An exciton in a square quantum well

An electron and a hole with m_h/m_e = 4 lie between hard walls at z = 0 and 0.75. With p their relative momentum in the plane and r their distance, H = ½p² − 0.4∂²/∂z_e² − 0.1∂²/∂z_h² − 1/r, in effective atomic units. In the continuum, enclose E, the third level with L_z = 0 that is even about the midplane, measured from (8/9)π².

Bounds are rounded outwards (lower ones down, upper ones up), with the costs Δ rounded down, and θ and the lowest K up. Percentages come from the printed bounds, and the one after “at most” is rounded up.

With ρ the distance in the plane, 1/r ≤ 1/ρ gives the two-dimensional level n = 5/2, E ≥ −2/25.

Subband n is sin(nπz/0.75). The next six pairs of electron and hole subbands of even parity, (1, 3), (2, 2), (1, 5), (2, 4), (3, 1) and (3, 3), cost 8/5, 3, 24/5, 27/5, 32/5 and 8 times (8/9)π² more than the lowest, or at least Δ = 14, 26.3, 42.1, 47.3, 56.1 and 70.1. Hydrogen's ground state gives ⟨1/r⟩ ≤ √(2⟨K⟩) for the whole kinetic energy K. The ratio of that bound to K's excess over the threshold falls as K grows. So in the higher subbands it is greatest at their lowest K, about 22.9, where it's √45.8/14 ≤ θ = 0.49. So 0.51Δ is left after the attraction. Let V(ρ) be the elements of 1/r from the lowest subband, with V₁ the diagonal one. Keeping that subband alone, the planar well of depth V₁ bounds E from above. Completing a square with each higher subband's remaining cost gives the deeper well W = V₁ + ΣV²/(0.51Δ), which bounds it from below. The table shows three of the V. Its W sums five, unrounded, and charges the rest of the variance to the sixth Δ.
ρ | 1/ρ | V₁ | V to (1, 3) | V to (2, 2) | V to (1, 5) | variance of 1/r | W | 1/ρ + 0.0001
0.03 | 33.3 | 10.7 | −2.2 | 4.3 | −0.046 | 73 | 14.2 | 33.3
0.06 | 16.7 | 8.03 | −1.4 | 2.6 | −0.044 | 20 | 9.14 | 16.7
0.1 | 10.0 | 6.19 | −0.87 | 1.6 | −0.039 | 5.9 | 6.56 | 10.0
0.3 | 3.33 | 2.92 | −0.17 | 0.31 | −0.018 | 0.16 | 2.93 | 3.33
0.6 | 1.67 | 1.59 | −0.037 | 0.064 | −0.0054 | 0.0069 | 1.60 | 1.67
1 | 1.00 | 0.983 | −0.0095 | 0.016 | −0.0016 | 4.5e-4 | 0.983 | 1.00
3 | 0.333 | 0.333 | −3.9e-4 | 6.7e-4 | −7.1e-5 | 7.7e-7 | 0.333 | 0.333
6 | 0.167 | 0.167 | −4.9e-5 | 8.4e-5 | −9.1e-6 | 1.2e-8 | 0.167 | 0.167
10 | 0.100 | 0.100 | −1.1e-5 | 1.8e-5 | −2.0e-6 | 5.7e-10 | 0.100 | 0.100
30 | 0.0333 | 0.0333 | −4.0e-7 | 6.8e-7 | −7.3e-8 | 7.9e-13 | 0.0333 | 0.0334
The last column is proved to exceed W, so E ≥ −0.0001 − 1²/(2·2.5²) ≥ −0.0801, which gains nothing. The mean squared separation along z is 0.5625·(1/6 − 1/π²) ≈ 0.0368, so far out V₁ ≈ 1/ρ − 0.0184/ρ³.

Fine staircases put V₁'s level between −0.071340 and −0.071248, so E ≤ −0.071248. All the V² add up to the variance of 1/r in the lowest subband, so W's sum can stop after a few terms, with the remainder charged to the next Δ:
terms | next Δ | lower | gap/binding | seconds
0 | 14 | −0.073886 | 3.7% | 0.7
1 | 26.3 | −0.072715 | 2.1% | 0.8
2 | 42.1 | −0.072380 | 1.6% | 0.7
3 | 47.3 | −0.072320 | 1.5% | 0.7
5 | 70.1 | −0.072180 | 1.3% | 0.7
So one subband misses at most 1.4% of the binding energy, which is taken at the upper bound. The staircases' own error is 9.9% of the last gap.

The one-subband state has ⟨ρ⟩ ≈ 10.6 and ⟨V₁⟩ ≈ 0.137, and ⟨V²⟩/Δ is 0.0012/14 ≈ 8.6e-5 for (1, 3), 0.0043/26.3 ≈ 1.6e-4 for (2, 2), 2.6e-6/42.1 ≈ 6.2e-8 for (1, 5), 4.5e-4/47.3 ≈ 9.5e-6 for (2, 4) and 0.0012/56.1 ≈ 2.1e-5 for (3, 1) (uncertified).

Scaling the width, with each E measured from its own subband:
width | θ | lower | upper | gap/binding
0.225 | 0.15 | −0.076227 | −0.076120 | 0.14%
0.45 | 0.29 | −0.073984 | −0.073673 | 0.42%
0.6 | 0.39 | −0.072928 | −0.072377 | 0.76%
0.75 | 0.49 | −0.072180 | −0.071248 | 1.3%
0.9 | 0.58 | −0.07178 | −0.07024 | 2.2%